Ground-state phase diagram of the Ising model on the rectangular lattice

The infinite rectangular lattice consists of the integer points (x, y), with metric R² = x² + 2y². Each site has a spin σ = ±1, and H = Σ J σᵢσⱼ − Σ h σᵢ, counting each pair once, with couplings labelled by symmetry class.

class | R² | example | pairs per site
1 | 1 | (0,0) to (1,0) | 1
2 | 2 | (0,0) to (0,1) | 1
7′ | 9 | (0,0) to (3,0) | 1

Bound the ground-state energy per site, E₀, for all real J₁, J₂, J₇′ and h.

With spatial averages M = ⟨σ⟩ and C = ⟨σᵢσⱼ⟩, the energy per site is E = −hM + J₁C₁ + J₂C₂ + J₇′C₇′. An inequality that holds in every state of a small cluster can be averaged over all the cluster's symmetry images. That makes it a linear constraint on these moments in any configuration, periodic or not. Below, a, b, c, … are the values on a cluster's sites, in order, and brackets give the classes of their pairs. A star marks the image under reversal of all spins.

On the pair a (0,0), b (3,0) [in class 7′], L₁ = ⟨(1−a)(1−b)⟩ = 1 − 2M + C₇′ ≥ 0.
On (0,0), (0,1) [in class 2], L₂ = ⟨(1−a)(1−b)⟩ = 1 − 2M + C₂ ≥ 0.
On (0,0), (1,0) [in class 1], L₃ = ⟨(1−a)(1−b)⟩ = 1 − 2M + C₁ ≥ 0.
On the straight row a (2,0), b (1,0), c (0,0), d (−1,0) [ab, bc, cd in class 1; da in 7′], one of a = b, b = c, c = d, d ≠ a must fail. Their failure rates obey 3(1 − C₁)/2 + (1 + C₇′)/2 ≥ 1, or L₄ = 2 − 3C₁ + C₇′ ≥ 0.
On the straight row a (2,0), b (−1,0), c (0,0), d (1,0) [bc, cd, da in 1; ab in 7′], one of a = b, b ≠ c, c ≠ d, d ≠ a must fail. Their failure rates obey (1 − C₇′)/2 + 3(1 + C₁)/2 ≥ 1, or L₅ = 2 + 3C₁ − C₇′ ≥ 0.

These and their starred images, with the obvious 1 − C₂ ≥ 0 and 1 − C₇′ ≥ 0, enclose a polytope with 12 vertices, listed here up to reversal. As E is linear, its least value at a vertex bounds E₀ from below.

vertex | k with Lₖ = 0 | M | C₁ | C₂ | C₇′ | E
I | 1, 2, 3, 4 | 1 | 1 | 1 | 1 | J₁ + J₂ + J₇′ − h
II | 2, 2*, 4 | 0 | 1 | −1 | 1 | J₁ − J₂ + J₇′
III | 1, 1*, 3, 3*, 5 | 0 | −1 | 1 | −1 | J₂ − J₁ − J₇′
IV | 1, 1*, 2, 2*, 3, 3*, 5 | 0 | −1 | −1 | −1 | −J₁ − J₂ − J₇′
V | 3, 5 | 1/3 | −1/3 | 1 | 1 | (3J₂ + 3J₇′ − J₁ − h)/3
VI | 2, 3, 5 | 1/3 | −1/3 | −1/3 | 1 | (3J₇′ − J₁ − J₂ − h)/3
VII | 1, 1*, 4 | 0 | 1/3 | 1 | −1 | (J₁ + 3J₂ − 3J₇′)/3
VIII | 1, 1*, 2, 2*, 4 | 0 | 1/3 | −1 | −1 | (J₁ − 3J₂ − 3J₇′)/3
IX | 2, 2*, 5 | 0 | −1/3 | −1 | 1 | (3J₇′ − J₁ − 3J₂)/3

Periodic structures realize these:
I: σ = +1 everywhere.
II: σ = −1 only where y ≡ 0 mod 2 (2-site cell).
III: σ = −1 only where x ≡ 0 mod 2 (2-site cell).
IV: σ = −1 only where x + y ≡ 0 mod 2 (2-site cell).
V: σ = −1 only where x ≡ 0 mod 3 (3-site cell).
VI: σ = −1 only where x − y ≡ 0 mod 3 (3-site cell).
VII: σ = −1 only where x ≡ 0, 1, 2 mod 6 (6-site cell).
VIII: σ = −1 only where x + 3y ≡ 0, 1, 2 mod 6 (6-site cell).
IX: σ = −1 only where 2x + 3y ≡ 0, 1, 2 mod 6 (6-site cell).

As all 12 are realized, the bound is always exact. A realized vertex is a ground state wherever no adjacent vertex (in brackets) is lower, for example:
VII: 2J₁ + 6J₇′ ≥ 3h (I), 2J₁ + 6J₇′ + 3h ≥ 0 (I*), J₁ ≤ 0 (III), J₂ ≤ 0 (VIII).
VIII: 2J₁ + 6J₂ + 6J₇′ ≥ 3h (I), 2J₁ + 6J₂ + 6J₇′ + 3h ≥ 0 (I*), J₁ + 3J₇′ ≥ 0 (II), J₁ ≤ 0 (IV), J₂ ≥ 0 (VII).
IX: J₁ ≥ 0 (II), J₁ + 3J₇′ ≤ 0 (IV), 2J₂ ≥ h (VI), 2J₂ + h ≥ 0 (VI*).

The last table starts from the box in which each moment has its own range, and admits the Lₖ by cluster size. It counts the region's vertices and those that a structure realizes. The searches whose results were kept took under 0.01 s, with candidate clusters and inequalities already listed.

inequalities | vertices | realized | relative volume
none | 16 | 2 | 5.23
up to 2 sites | 9 | 5 | 1.31
up to 4 sites | 12 | 12 | 1.00